TE gap above band 4 of a centred rectangular photonic crystal of round holes, with plane group cm

Light in the plane of an infinite crystal obeys −∇·(∇H/ε) = (2πν)² H, for the field perpendicular to the plane, where ν is 1 over the vacuum wavelength. The cell is spanned by perpendicular vectors of lengths 1 and 0.8, with the extra translation (1/2, 1/2). With centres in fractional coordinates, ε = 1 in discs of radius 0.13 centred at (0.2, 0.3) and (0.3, 0.8); ε = 1 in a disc of radius 0.1 centred at (0, 0); and ε = 16 elsewhere. Bound max ν₄(k) and min ν₅(k) over the Brillouin zone.

Bounds, including that on |k|, are rounded outwards (lower ones down, upper ones up). So are the percentages that bound gap/midgap, which come from the printed bounds on ν.

Wave vectors are listed in the reciprocal basis, so exp(2πi G·r) is periodic for integers G = (h, j) with h + j even, and |G|² = h² + 1.5625j². The discs fill f = 4×π×0.13²/0.8 ≈ 0.2655 and 2×π×0.1²/0.8 ≈ 0.07854 of the cell. So 1/ε has mean 0.3850 and Fourier coefficients (15/16) × Σ f F S, where F = 2J₁(x)/x at x = 2π|G| × radius, and S is the mean of exp(−2πi G·r) over the centres. These are the first few, with each entry calculated from unrounded values:

G | G² | x | F | S | coefficient
(1, 1) | 2.5625 | 1.31, 1.01 | 0.801, 0.879 | −0.095 − 0.294i, 1 | 0.0457 − 0.0586i
(2, 0) | 4 | 1.63, 1.26 | 0.702, 0.815 | −0.809, 1 | −0.0812
(0, 2) | 6.25 | 2.04, 1.57 | 0.562, 0.722 | −0.809 + 0.588i, 1 | −0.0600 + 0.0822i
(2, 2) | 10.25 | 2.62, 2.01 | 0.357, 0.573 | 0.655 − 0.476i, 1 | 0.1003 − 0.0422i
(3, 1) | 10.5625 | 2.65, 2.04 | 0.343, 0.562 | 0.25 + 0.769i, 1 | 0.0627 + 0.0657i
(1, 3) | 15.0625 | 3.17, 2.44 | 0.172, 0.420 | 0.25 + 0.182i, 1 | 0.0416 + 0.0078i
(4, 0) | 16 | 3.27, 2.51 | 0.143, 0.393 | 0.309, 1 | 0.0400

Write [g] for a function's matrix in the kept plane waves. Ritz's method, with [1/ε], gives upper bounds. By Cauchy–Schwarz, multiplication by a positive g is at least the operator that is [1/g]⁻¹ on those waves and 0 on the rest. Apply that to g = 1/ε − 1/c, with a constant c > 16. The omitted waves then decouple and see ε = c. So replacing [1/ε] by 1/c + [1/g]⁻¹ gives lower bounds, so long as each omitted wave has |k + G|² ≥ cν².

Symmetry and time reversal leave 1/4 of the zone, a quadrilateral with corners Γ = (0, 0), (1, 0), (1, 9/50) and (0, 41/50). There |k| ≤ 1.025, so c = (least omitted |G| − 1.025)²/0.78², rounded down, serves up to ν = 0.78. The usual inverse rule, [ε]⁻¹, is the limit c → ∞, which has no such guarantee. Where a coarse search puts the edges:

waves | next G² | c | ν₄ at about (0, 0.410) | ν₅ at Γ | ν₅ by the inverse rule | time
21 | 16 | 14.5 | ≤ 0.815, no lower bound | ≤ 0.910, no lower bound | 0.614 | 4 ms
59 | 48.0625 | 57.3 | [0.561, 0.672] | [0.618, 0.717] | 0.627 | 12 ms
199 | 160.0625 | 222 | [0.566, 0.595] | [0.629, 0.674] | 0.630 | 0.1 s
593 | 478.0625 | 713 | [0.567, 0.584] | [0.631, 0.656] | 0.632 | 2.2 s

With 593 waves, the symmetry points and corners have:

k | vacuum ν² | ν₄ | ν₅
Γ | 0, 41/16 (×4) | [0.524, 0.542] | [0.631, 0.656]
(1/2, 1/2) | 0.64 (×2), 2.64 (×2), 3.77 (×2) | [0.536, 0.553] | [0.660, 0.686]
(1, 0) | 1 (×2), 25/16 (×2), 89/16 (×4) | [0.458, 0.477] | [0.729, 0.750]
(1, 9/50) | 1.05 (×3), 2.18, 5.05 (×2) | [0.493, 0.511] | [0.724, 0.745]

The quadratic form is convex in k. So on a triangle, the top Ritz value in the centre's four lowest states is greatest at a corner, and bounds ν₄ from above. Five triangles give ν₄ ≤ 0.704:

corners | its ν there
Γ, (1/2, 1/2), (0, 41/100) | 0.620, 0.625, 0.609
Γ, (1, 0), (1/2, 9/100) | 0.683, 0.569, 0.505
Γ, (1, 9/50), (1/2, 1/2) | 0.704, 0.626, 0.613
(0, 41/100), (1/2, 1/2), (0, 41/50) | 0.625, 0.614, 0.585
(1/2, 9/100), (1, 0), (1, 9/50) | 0.554, 0.488, 0.524

For ν₅, take the lower-bound form, replace it by its tangent in k at the centre, and add a large penalty, of rank four, on its own four lowest states there. The least eigenvalue is then at most ν₅², and concave in k, so it's least at a corner. Five triangles give ν₅ ≥ 0.552:

corners | its ν there
Γ, (1/2, 1/2), (0, 41/100) | 0.584, 0.632, 0.667
Γ, (1, 0), (1/2, 9/100) | 0.574, 0.695, 0.663
Γ, (1, 9/50), (1/2, 1/2) | 0.552, 0.677, 0.630
(0, 41/100), (1/2, 1/2), (0, 41/50) | 0.665, 0.626, 0.698
(1/2, 9/100), (1, 0), (1, 9/50) | 0.647, 0.725, 0.719

Now bisect the worst cell repeatedly, each half keeping its parent's bound if that is better.

triangles | max ν₄ ≤ | min ν₅ ≥ | gap/midgap ≥ | time
2 + 2 | 0.779 | 0.522 | not proved | 2.0 s
5 + 5 | 0.704 | 0.552 | not proved | 7.3 s
20 + 20 | 0.599 | 0.627 | 4.5% | 38 s
80 + 80 | 0.584 | 0.631 | 7.7% | 130 s

So 0.584 < ν < 0.631 has no TE mode. Conversely ν₄ ≥ 0.567 at (1/64, 2/5) and ν₅ ≤ 0.656 at Γ, which encloses both edges and limits the ratio to 14.6%. Before rounding, the cutoff's uncertainty in those two levels makes up nearly all of the enclosures' combined width. Those two Ritz states hold 95% and 87% of their electric energy where ε = 16.

With 295 waves and other sizes:

radius | max ν₄ | min ν₅
0.115, 0.085 | [0.542, 0.558] | [0.579, 0.610]
0.125, 0.095 | [0.557, 0.578] | [0.612, 0.647]
0.135, 0.105 | [0.573, 0.605] | [0.648, 0.687]
0.145, 0.115 | [0.603, 0.658] | [0.687, 0.728]

Raising ε anywhere lowers every frequency, so 0.605 < ν < 0.612 stays free of TE modes even if each radius errs independently by up to 0.005.